Spectral gap of a quantum graph with eight vertices and 13 wires

The wires are BE, EH of length 1; AB, AE, AF, BC, BD, CF, CG, DF, DH, FG, GH of length 2. The Hamiltonian is −d²/dx², with ψ continuous and outgoing slopes that add up to zero at each vertex, so λ₁ = 0. Bound the gap λ₂. Which wire's length matters most?

Bounds are rounded outwards (lower ones down, upper ones up). Percentages and ratios come from the printed bounds.

No single cut disconnects the graph, so rearrangement compares it with a ring of the same length 24: λ₂ ≥ π²/144 ≥ 0.0685.

From above, take ψ linear on each wire, with A = −5, B = −4, C = 6, D = −2, E = −5, F = 4, G = 7, H = −2.

wire | ℓ | ∫ψ′² | ∫ψ | ∫ψ²
AB | 2 | 1/2 | −9 | 122/3
AE | 2 | 0 | −10 | 50
AF | 2 | 81/2 | −1 | 14
BC | 2 | 50 | 2 | 56/3
BD | 2 | 2 | −6 | 56/3
BE | 1 | 1 | −9/2 | 61/3
CF | 2 | 2 | 10 | 152/3
CG | 2 | 1/2 | 13 | 254/3
DF | 2 | 18 | 2 | 8
DH | 2 | 0 | −4 | 8
EH | 1 | 9 | −7/2 | 13
FG | 2 | 9/2 | 11 | 62
GH | 2 | 81/2 | 5 | 26
all | 24 | 337/2 | 5 | 1244/3

With its mean removed, λ₂ ≤ (337/2)/(1244/3 − 5²/24) = 1348/3309 ≤ 0.4074.

On all such functions, ∫ψ′² − 0.39∫ψ² has the diagonal (0.72, 1.59, 0.72, 0.72, 1.98, 0.96, 0.72, 1.35) and the off-diagonals −1.065 for ℓ = 1 and −0.63 for ℓ = 2. Of its pivots 0.720, 1.04, 0.338, −0.094, 42.4, 1.83, 0.183, 0.679, one is negative, so these functions' gap exceeds 0.39. The rest of a general ψ vanishes at the vertices, adds its energy without a cross term, and costs at least π²/4. By Cauchy–Schwarz, 1/λ₂ ≤ 1/0.39 + 4/π², so λ₂ ≥ 0.3367. Dividing the wires into equal elements, the same two arguments give:

length | nodes | lower | upper | width/upper | time
1 | 19 | 0.361 | 0.376 | 4.0% | 1 ms
1/2 | 43 | 0.3633 | 0.3668 | 0.95% | 2 ms
1/4 | 91 | 0.36383 | 0.36468 | 0.23% | 5 ms
1/8 | 187 | 0.36395 | 0.36417 | 0.060% | 20 ms

On a wire of length ℓ, a solution of energy k² is fixed by its end values, which allows an exact count. The number of levels below k² is Σ⌊kℓ/π⌋ plus the number of negative Gaussian pivots of the vertex matrix with diagonal Σ cot kℓ and off-diagonals −1/sin kℓ.

Here every kℓ is below π, so only the pivots count.

k | pivots, A to H | count
0.60331 | 1.14, 1.59, 0.425, −0.792, 20.9, 2.81, 0.090, 0.0014 | 1
0.60332 | 1.14, 1.59, 0.425, −0.792, 20.9, 2.81, 0.090, −0.0019 | 2

The count alone gives 0.363982 ≤ λ₂ ≤ 0.363996, and its lower bound is 5.3 times the first one.

Shortening a wire cannot lower λ₂. Here each in turn loses a length of 1/2.

wire | trial ψ at its vertices | new λ₂ ≥ | new λ₂ ≤ | change of midpoint
BC | −4, 6 | 0.39532 | 0.39533 | +8.6%
AF | −5, 4 | 0.38682 | 0.38683 | +6.3%
GH | 7, −2 | 0.39033 | 0.39034 | +7.2%
DF | −2, 4 | 0.37305 | 0.37306 | +2.5%
EH | −5, −2 | 0.37858 | 0.37859 | +4.0%
FG | 4, 7 | 0.38066 | 0.38067 | +4.6%
BD | −4, −2 | 0.37022 | 0.37024 | +1.7%
CF | 6, 4 | 0.37530 | 0.37531 | +3.1%
AB | −5, −4 | 0.37500 | 0.37502 | +3.0%
BE | −4, −5 | 0.37240 | 0.37241 | +2.3%
CG | 6, 7 | 0.38454 | 0.38455 | +5.6%
AE | −5, −5 | 0.37668 | 0.37669 | +3.5%
DH | −2, −2 | 0.36586 | 0.36587 | +0.52%

Among these, the largest rise is 8.6%, for BC.